Weighted cluster bounds for the attractive Hubbard model on a chain with four-rings and five sites per cell at n = 1

Spin-½ electrons move on an infinite one-dimensional lattice with sites A, B, C, D and E in each cell. Each cell's bonds, with the far end's cell offset in brackets, are of four types:
  α: A–C
  β: A–D, D–A(1)
  γ: B–D, D–E
  δ: C–E, B–C(1)
Coordination numbers are 3 for A and C, 2 for B and E, and 4 for D.

  H = −Σ_bonds t T_ij + Σ_sites (U/2) q_i²,

with T_ij = Σ_σ (c†_iσ c_jσ + h.c.) and q_i = n_i − 1. Here t = 1 and U = −1. There is n = 1 electron per site, and e is the ground-state energy per site. How well do clusters of 2 to 7 sites, and stars, bound e from below?

Bounds are rounded outwards (lower ones down, upper ones up), and levels are rounded down unless marked “about”. Unless stated otherwise, gaps and percentages come from the printed numbers.

Single bonds. Sharing each site's terms equally among its bonds writes H as a sum of two-site operators h.
  α, 1 per cell (1 = A, 2 = C): h = −T_12 − (1/6)(q_1² + q_2²). With N = 0 to 4 electrons the lowest levels are −1/3, −7/6, −1/6 − (1/6)√145 ≥ −2.1736, −7/6 and −1/3.
  β, 2 per cell (1 = A, 2 = D): h = −T_12 − (1/6) q_1² − 0.125 q_2². The levels are −7/24, −7/48 − (1/48)√2305 ≥ −1.1461, −2.1512, −7/48 − (1/48)√2305 ≥ −1.1461 and −7/24.
  γ, 2 per cell (1 = B, 2 = D): h = −T_12 − 0.25 q_1² − 0.125 q_2². The levels are −0.375, −0.1875 − 0.0625√257 ≥ −1.1895, −0.1875 − 0.0625√1033 ≥ −2.1963, −0.1875 − 0.0625√257 ≥ −1.1895 and −0.375.
  δ, 2 per cell (1 = C, 2 = E): h = −T_12 − (1/6) q_1² − 0.25 q_2². The levels are −5/12, −5/24 − (1/24)√577 ≥ −1.2093, −5/24 − (1/24)√2329 ≥ −2.2192, −5/24 − (1/24)√577 ≥ −1.2093 and −5/12.
The minima add, so e ≥ [−2.1736 + 2 × (−2.1512) + 2 × (−2.1963) + 2 × (−2.2192)]/5 = −3.0614.

Stars. Give each site its own terms and half of each of its bonds. Its neighbours then enter through a single orbital 2, with hopping ½√(Σt²).
  A: Σt² = 3 × 1², so h = −√0.75 T_12 − 0.5 q_1², with lowest level −2 at N = 2.
  B and E: Σt² = 2 × 1², so h = −√0.5 T_12 − 0.5 q_1², with lowest level −0.25 − 0.25√33 ≥ −1.6862 at N = 2.
  C: Σt² = 3 × 1², so h = −√0.75 T_12 − 0.5 q_1², with lowest level −2 at N = 2.
  D: Σt² = 4 × 1², so h = −T_12 − 0.5 q_1², with lowest level −0.25 − 0.25√65 ≥ −2.2656 at N = 2.
So e ≥ [−2.0000 + 2 × (−1.6862) − 2.0000 − 2.2656]/5 = −1.9276.

Upper bounds come from trial states. Uncorrelated sites, filled at random so as to minimize just the on-site terms, have energy −0.5. A BCS state (on-site pair amplitudes up to 0.24) gives e ≤ −1.5928. Matrix-product states of bond dimension 16, 40 and 100 give e ≤ −1.5566, −1.5967 and −1.6041. A gap is the distance from a lower bound to −1.6041, relative to the energy −0.5 + 1.6041 = 1.1041 gained over the uncorrelated sites.

Anderson's clusters. Averaging a ground state over the lattice's symmetries keeps its energy and gives equivalent terms equal means. The equivalent sites are B ~ E. So if a cluster operator h has the same total coefficient, for each type of term, as one cell of H, then 5e = ⟨h⟩, which is at least the lowest level λ of h over all sectors of particle number and Sᶻ. Particle–hole symmetry makes a chemical potential unnecessary. A cluster's means refer to the lowest state of h, or to a mixture if there are several. Several clusters (I, II, …) may share h, and then their λ add. In equal sharing, each of them counts once for every symmetric copy that it has per cell. The table gives the lower bound on e when each total is shared equally, and when the shares are optimized. Sites are named by position, so B1 is site B of cell 1.
row | sites | shape | bonds | largest sector | equal weights | optimized | gap | seconds
(a) | A0 C0 E0; A0 D0 E0 | path; path | 1α 1δ; 1β 1γ | 9 | −2.3226 | −2.3069 | 64% | <0.1
(b) | B0 D0 C1; A0 C0 D0 | path; path | 1γ 1δ; 1α 1β | 9 | −2.3153 | −2.2999 | 63% | <0.1
(c) | A0 C0 D0 E0 | 4-ring | 1α 1β 1γ 1δ | 36 | −1.9222 | −1.9222 | 29% | <0.1
(d) | B0 D0 A1 C1 E1 | 4-ring, one dangling site | 1α 1β 1γ 2δ | 100 | −1.9237 | −1.8300 | 20% | <0.1
(e) | B0 D0 A1 C1 D1 E1 | two 4-rings | 1α 2β 2γ 2δ | 400 | −1.7995 | −1.7995 | 18% | <0.1
(f) | A0 B0 C0 D0 E0 A1 C1 | two 4-rings | 2α 2β 2γ 2δ | 1225 | −1.7588 | −1.7588 | 14% | 0.3
(g) | B0 D0 E0 A1 C1 D1 E1 | two 4-rings, one dangling site | 1α 2β 3γ 2δ | 1225 | −1.7848 | −1.7529 | 13% | 1
With equal weights (d) loses to some smaller cluster.

Number the sites as listed, from 1. Row (a) has bonds α 12, δ 23 in I and β 12, γ 23 in II. Its optimized weights round to
  h on I = −T_12 − 2 T_23 + 0.07 q_1² − 1.1 q_3² − 0.5 q_2².
  h on II = −2 T_12 − 2 T_23 − 0.57 q_1² + 0.1 q_3² − 0.5 q_2².
With 0, 1, 2, … electrons the lowest levels are about −1.53, −3.15, −5.309, −5.312, −5.309, −3.15, −1.53 on I; −0.97, −3.46, −6.225, −6.11, −6.225, −3.46, −0.97 on II. The proved minima give e ≥ [−5.3118 − 6.2249]/5 ≥ −2.3074. A separate certificate, not shown, has less rounded coefficients, and its own minima over all particle numbers give −2.3069.

Row (b) has bonds γ 12, δ 13 in I and α 12, β 13 in II. Its optimized weights round to
  h on I = −2 T_12 − 2 T_13 − q_1² − 0.55 q_3² + 0.38 q_2².
  h on II = −T_12 − 2 T_13 − 0.5 q_1² + 0.05 q_2² − 0.88 q_3².
The levels are about −1.17, −3.54, −6.309, −6.275, −6.309, −3.54, −1.17 on I; −1.33, −3.01, −5.191, −5.189, −5.191, −3.01, −1.33 on II. The proved minima give e ≥ [−6.3088 − 5.1907]/5 = −2.2999.

Row (d) has bonds α 34, β 23, γ 12, δ 14 45. Its optimized weights round to
  h = −T_34 − 2 T_23 − 2 T_12 − 1.6 T_14 − 0.4 T_45 − 0.5 q_3² − 1.08 q_1² + 0.08 q_5² − 0.5 q_4² − 0.5 q_2².
The levels are about −2.50, −5.24, −8.37, −8.70, −9.150, −9.111, −9.150, −8.70, −8.37, −5.24, −2.50. The proved minimum gives e ≥ −9.1498/5 ≥ −1.8300.

Row (g) has bonds α 45, β 24 46, γ 12 23 67, δ 15 57. In its certificate, h is the sum over rows of the coefficient times the average of the operators.
operators | equal share | mean at equal shares (uncertified) | optimized coefficient, rounded
T_ij on β bonds, total −2:
  T_24 | 1/2 | 1.13 | −1.44
  T_46 | 1/2 | 1.43 | −0.56
T_ij on γ bonds, total −2:
  T_12 | 1/3 | 0.73 | −1.19
  T_23 | 1/3 | 1.21 | −0.49
  T_67 | 1/3 | 0.83 | −0.32
T_ij on δ bonds, total −2:
  T_15 | 1/2 | 1.45 | −1.22
  T_57 | 1/2 | 1.24 | −0.78
q_i² on B and E, total −1:
  q_1² | 1/3 | 0.57 | −0.71
  q_3² | 1/3 | 0.73 | 0.02
  q_7² | 1/3 | 0.60 | −0.31
q_i² on D, total −0.5:
  q_2² | 1/2 | 0.54 | −0.53
  q_6² | 1/2 | 0.56 | 0.03
The terms that leave no choice add −T_45 − 0.5 q_4² − 0.5 q_5².
The levels are about −2.50, −4.53, −6.84, −7.34, −8.04, −8.35, −8.764, −8.765, −8.764, −8.35, −8.04, −7.34, −6.84, −4.53, −2.50. The proved minimum gives e ≥ −8.7649/5 ≥ −1.7530. A separate certificate with less rounded coefficients gives −1.7529. Equal weights let ⟨T_23⟩ exceed ⟨T_12⟩ by 0.48, and the optimum brings both to about 0.85.

Reweighting (g) gains 0.0319, or 18% of its gap at equal weights. By the unrounded bounds of separate runs, reweighting only T_ij gives 42% of that gain and only q_i² gives 21%.

The gap 0.1488 of (g) splits among the terms of H by the difference of their uncertified means:
term | coefficient per site | mean in the bound | in the best trial state | part of the gap
T_ij on α bonds | −0.2 | 0.2787 | 0.5271 | −0.0497
T_ij on β bonds | −0.4 | 1.3450 | 0.9252 | 0.1679
T_ij on δ bonds | −0.4 | 1.3327 | 1.2217 | 0.0444
q_i² on A | −0.1 | 0.5592 | 0.6460 | −0.0087
q_i² on B and E | −0.2 | 0.5899 | 0.6220 | −0.0064
Three smaller terms, not listed, make up 0.0011. These approximate parts add up to 0.1486.

Result: −1.7529 ≤ e ≤ −1.6041, a gap of 13%. The lower bound comes from the separate certificate for row (g). The best mean-field energy found, −1.5928, is too high by 0.0113 to 0.1601.